Random springs in a harmonic zigzag chain: the zero-point energy

Atoms of mass 1 on the infinite zigzag chain (short bonds join i to i + 1, and long bonds i to i + 2) have one displacement x each. A site has 2 short bonds and 2 long bonds. A bond costs ½K(x_i − x_j)², with K = 4 (short) and 1 (long). Independently, with probability 1/2, each bond has its stiffness multiplied by 4.
Bound the quantum ground-state energy per atom, e, with ħ = 1.

Bounds and ranges, including those in percent, are rounded outwards (lower ends down, upper ends up). Gaps and other percentages come from the printed bounds.

Let ξ = 1 or 4 be the factor on a bond's stiffness, so that ξ_k = ⟨ξᵏ⟩ = 5/2, 17/2, 65/2, 257/2, 1025/2. With D the force-constant matrix in mass-weighted coordinates, e = ½ tr √D per atom. This is 1.4613 to 1.4615 if every ξ = 1, and 2.9227 to 2.9229 if every ξ = 4. It is jointly concave in the ξ's and, as a trace norm, jointly convex in their square roots. By Jensen's inequality, the uniform crystal with ξ = 5/2 gives e ≤ 2.311, and that with ξ = 9/4 = ⟨√ξ⟩² gives e ≥ 2.192. The latter is also the energy of two pure domains, up to rounding.

At most μ₀ = 1 mode per atom can have ω > 0. The moments μ_k = tr Dᵏ per atom are sums over closed walks on the springs. Staying on one has the weight K(1/m_i + 1/m_j), and stepping to another at the same atom ±K/m. Using one bond j times brings a factor ξ_j:
μ₁ = 10ξ₁ = 25
μ₂ = 68ξ₂ + 66ξ₁² = 1981/2
μ₃ = 520ξ₃ + 1260ξ₁ξ₂ + 144ξ₁³ = 45925
μ₄ = 4112ξ₄ + 12576ξ₁ξ₃ + 5778ξ₂² + 7044ξ₁²ξ₂ − 1024ξ₁⁴ = 2301865
μ₅ = 32800ξ₅ + 123600ξ₁ξ₄ + 118500ξ₂ξ₃ + 98580ξ₁²ξ₃ + 80100ξ₁ξ₂² − 17440ξ₁³ξ₂ − 7040ξ₁⁵ = 120740500

Now 2e sums ω over the modes, and μ_k sums ω²ᵏ. By Hölder's inequality, e ≤ ½√(μ₀μ₁) ≤ 2.5000 and e ≥ ½√(μ₁³/μ₂) ≥ 1.9858. Polynomials that are nonnegative for ω ≥ 0 and have no odd power beyond ω, summed over the modes, do better:
(ω − 3)²(ω − 7)²(ω² + 20ω + 121) = ω⁶ − 137ω⁴ + 9223ω² − 42000ω + 53361 ≥ 0, so 84000e ≤ 53361μ₀ + 9223μ₁ − 137μ₂ + μ₃, or e ≤ 2.3115.
ω(ω − 5)²(ω − 7)²(179ω³ + 4296ω² + 37081ω + 120960) = 179ω⁸ − 27717ω⁶ + 1642929ω⁴ − 56182175ω² + 148176000ω ≥ 0, so 296352000e ≥ 56182175μ₁ − 1642929μ₂ + 27717μ₃ − 179μ₄, or e ≥ 2.1531.

Such polynomials with n double roots need the moments up to μ_2n, and the best roots are Gauss nodes. The moments are exact, from an expansion in the fluctuations of ξ with the listed number of terms.
n | μ_2n/μ_(2n−1) | terms | e ≥ | e ≤ | gap/upper bound | seconds from n − 1 to n
2 | 50.1 | 91 | 2.1619 | 2.3114 | 6.5% | 0.003
3 | 54.1 | 559 | 2.2036 | 2.2778 | 3.3% | 0.005
4 | 56.2 | 3042 | 2.2206 | 2.2631 | 1.9% | 0.01
5 | 57.5 | 15360 | 2.2294 | 2.2578 | 1.3% | 0.06
6 | 58.4 | 74503 | 2.2346 | 2.2544 | 0.88% | 0.4
8 | 59.6 | 1623929 | 2.2397 | 2.2512 | 0.51% | 11
In all, 2.2397 ≤ e ≤ 2.2512.

The random mixture lies 2.1% to 2.8% above two pure domains. At other probabilities, with n = 7:
probability | μ₁ | μ₂ | e ≥ | e ≤ | excess over domains
0.1 | 13 | 281.54 | 1.6174 | 1.6331 | 0.6% to 1.6%
0.25 | 17.5 | 525.125 | 1.8578 | 1.8740 | 1.6% to 2.6%
0.75 | 32.5 | 1530.125 | 2.5900 | 2.6027 | 1.2% to 1.8%
0.9 | 37 | 1889.54 | 2.7887 | 2.8002 | 0.4% to 0.9%